Dicke model of 4 + 20 qubits with a direct dipole coupling

Qubits with Pauli matrices X, Y, Z form groups of N = 4 and 20, and Σₛ sums over group s. They couple to an untruncated mode through q = a + a† and yₛ = ΣₛXᵢ/√Nₛ. In units of a's quantum,
H = a†a + 0.75Σ₁Zᵢ + Σ₂Zᵢ + 0.6qy₁ + 0.6qy₂ − 0.1y₁y₂.
Enclose the ground energy E over all spin sectors, and ⟨q²⟩.

Bounds are rounded outwards (lower ones down, upper ones up), and product states' energies are rounded up. Gaps come from the printed numbers.

With |A|² = A†A, a†a = |a − a†|²/4 + q²/4 − 1/2, so the commuting coordinates x = (q, y₁, y₂) have the potential xᵀKx/4, with K = [1, 1.2, 1.2; 1.2, 0, −0.2; 1.2, −0.2, 0]. The qubits' splittings are Δ = 1.5, 2. If each group were an oscillator (Holstein–Primakoff), the squared frequencies would be the eigenvalues of diag(1, 1.5, 2)(K + diag(0, 1.5, 2)), so z³ − 7.25z² + 10.09z + 7.968 = 0 and z ≈ −0.553, 3.00, 4.80. A negative root means that ⟨X⟩ = 0 is unstable at large N, so there is no estimate. A product state with ⟨X⟩ = 0.923, 0.616, and each mode in its best Gaussian state, gives E ≤ −25.0382. Ritz's method on 2480 permutation-symmetric states about ⟨X⟩ = 0 gives E ≤ −25.1282, a gain of C ≈ 0.0900.

From below, subtract |A|²/4 for one operator A on each mode and each qubit, as if the ground state were a Gaussian in x.
For a: A = (a − a†) + 0.7q + 1.18y₁ + 0.58y₂. Its commutator leaves (0.7 − 1)/2 = −0.15.
For a qubit of group 1: A = −icY + 1.98(X − y₁/√4) + (0.41q + 1.52y₁ − 0.16y₂)/√4. Its own X has the weight 1.98 + (1.52 − 1.98)/4 = 1.865, so c = 1.5/1.865 ≈ 0.80429 makes the commutator supply 0.75Z. In the sum over the group, Σ(X − y/√N)² = N − y² and its cross terms cancel, so the group costs 4(c² + 1.98²)/4 ≤ 4.5673.
For a qubit of group 2: A = −icY + 1.6(X − y₂/√20) + (0.58q − 0.44y₁ + 1.48y₂)/√20. Its own X has the weight 1.6 + (1.48 − 1.6)/20 = 1.594, so c = 2/1.594 ≈ 1.25471, and the cost is 20(c² + 1.6²)/4 ≤ 20.6715.
Let W's rows be the linear forms in x that end each A. What is left of K is
K + diag(0, 1.98², 1.6²) − WᵀW = [0.0055, 0.006, 0.0012; 0.006, 0.024, 0.01; 0.0012, 0.01, 0.0076].
That is positive semidefinite, with the nonzero pivots 0.0055, 0.017, 0.0030, so E ≥ −0.15 − 4.5673 − 20.6715 = −25.3888.

With more digits, and with parts of W left out:
restriction | lower bound | gap/C | time
no x in the mode's A (adiabatic) | −25.539 | 4.6 | 10 ms
W diagonal | −26.746 | 18 | 10 ms
no q in the qubits' A | −25.599 | 5.2 | 10 ms
no y in the mode's A | −25.531 | 4.5 | 10 ms
no restriction | −25.3238 | 2.2 | 10 ms

Re-optimized squares give H + 0.05q² ≥ −24.2027 and H − 0.05q² ≥ −27.5337. Subtracting E ≤ −25.1282 and dividing shows 18.51 ≤ ⟨q²⟩ ≤ 48.11 in the ground state, where a's vacuum has 1.

With one thing changed, and C taken afresh in each row:
change | product state's ⟨X⟩ | its energy | oscillator estimate | E | gap/C
mode–qubit couplings × 0.25 | 0, 0 | −23.000000 | −23.021797 | [−23.021740, −23.021711] | 0.0013
× 0.5 | 0, 0 | −23.00000 | −23.09026 | [−23.08911, −23.08843] | 0.0077
× 0.75 | 0.417, 0.155 | −23.015 | unstable | [−23.310, −23.282] | 0.10
× 1.5 | 0.989, 0.913 | −39.167 | unstable | [−39.361, −39.192] | 6.8
× 2 | 0.997, 0.972 | −63.6969 | unstable | [−63.8283, −63.7061] | 13
each N × 4 | 0.923, 0.616 | −100.152 | unstable | [−100.436, −100.240] | 2.2
each N × 20 | 0.923, 0.616 | −500.764 | unstable | [−501.046, −500.852] | 2.2